Bose–Bose mixture on the chain of fused hexagons at filling 1 + 1

Each site of the infinite chain of fused hexagons (two legs ABAB…, with rungs between the A sites) holds any number of bosons a and b, with n = n_a + n_b. An A site (1/2 of all) has 2 leg bonds and 1 rung bond, and a B site has 2 leg bonds.
H = −Σ_leg K_ij − ½ Σ_rung K_ij + Σ u_i, with K_ij = a_i†a_j + b_i†b_j + h.c. and u = (5/2)n_a(n_a − 1) + (5/2)n_b(n_b − 1) + 10n_a n_b.
Bound e, the lowest energy per site at mean density ⟨n_a⟩ = 1 and ⟨n_b⟩ = 1.

Bounds and percentage ranges are rounded outwards (lower ends down, upper ends up). Gaps and other percentages come from the printed numbers.

Anderson's bound writes H as a sum of overlapping cluster Hamiltonians h, each at least its lowest level. A chemical potential handles the density: replacing u by v = u − 6.7n shifts e by −13.4. Each h conserves N = Σ n, so small N can be diagonalized (levels at or near the minimum are rounded down, to certified floors). For the tail of large N, h is bounded by a sum of one-site floors, since ±K_ij ≤ n_i + n_j, and minimizing over the composition gives u ≥ (5/2)n² − (5/2)n.
A leg bond, from A to B, has h = −K₁₂ + 0.4v₁ + ½v₂. For N = 0…6 the lowest levels, with their (N_a, N_b), are 0, −4.07 (1, 0), −7.213 (2, 0), −9.231 (3, 0), −10.2003 (4, 0), −10.063 (5, 0), −8.838 (6, 0). For whole n the floor is n² − 4.68n ≥ 3n − 14.72 on A and 1.25n² − 5.6n ≥ 3n − 14.55 on B, so h ≥ 3N − 29.27, which is at least −8.27 from N = 7 on.
A rung bond has h = −½K₁₂ + 0.2(v₁ + v₂). For N = 0…6 the lowest levels, with their (N_a, N_b), are 0, −1.84 (1, 0), −3.298 (2, 0), −4.252 (3, 0), −4.7323 (4, 0), −4.718 (5, 0), −4.214 (6, 0). For whole n the floor is 0.5n² − 2.34n ≥ n − 5.52 on each end, so h ≥ N − 11.04, which is at least −4.04 from N = 7 on.
So e ≥ 13.4 − 10.2003 + 1/4 × (−4.7323) ≥ 2.016.

Trial states bound e from above. The best Gutzwiller product of one-site states that was found without phase separation has a cell of 4 sites. On-site energy 6.3712 and hopping −3.1366 give e ≤ 3.235. Products of clusters of 2 sites, holding 1/2 of the leg bonds, give 3.145. Matrix-product states of bond dimension 2, 4 and 8 give 3.130, 3.023 and 3.008. Separating the species, each at density 2, in a matrix-product state, gives 1/2 × 2.64901 + 1/2 × 2.64899, or e ≤ 2.649.

In the table, a cluster's bonds first have equal weights within a class, each with its share of its ends. Then each u, n_a, n_b and bond gets its own weight. The chemical potential is optimized for every entry. Sectors up to the listed N (lower for a row's smaller clusters) are certified one by one, on symmetric states, which hold the lowest level by Perron–Frobenius. A star is all the bonds at one site. An asterisk means that the tail's floor is reached, so a higher N could do better. Gaps from the reweighted bounds to 2.649 are relative to T = 3.68, the size of the hopping energy in the phase-separated state.
clusters | sites | N ≤ | states in the largest sector | e ≥ (equal) | e ≥ (reweighted) | gap | seconds
bonds | 2, 2 | 18 | 100 | 2.016 | 2.017 | 17% | 2
pairs of adjacent bonds of one class + rung bonds | 3, 3, 2 | 11 | 300 | 2.278 | 2.301 | 9.5% | 3
stars | 4, 3 | 18 | 24650 | 2.388 | 2.443* | 5.6% | 77

For the stars, leaving the weights of n, of u or of the bonds unoptimized gives 2.396, 2.390 or 2.410. With all weights free, also making equivalent sites agree on every P(n) up to n = 5 gives 2.447. Thus 2.447 ≤ e ≤ 2.649, and the Gutzwiller bound is too high by 15% to 22% of T.

With the hopping scaled by s, using reweighted pairs of adjacent bonds of one class + rung bonds:
s | e ≥ | Gutzwiller e ≤
1/4 | 4.759 | 5.001
1/2 | 4.098 | 4.637
3/4 | 3.241 | 3.987
5/4 | 1.317 | 2.427
3/2 | 0.304 | 1.580
2 | −1.776 | −0.191
As e is concave in s, the true hopping energy at s = 1 is at least (−1.776 − 2.649)/1 = −4.425 and at most (2.649 − 4.098)/0.5 = −2.898.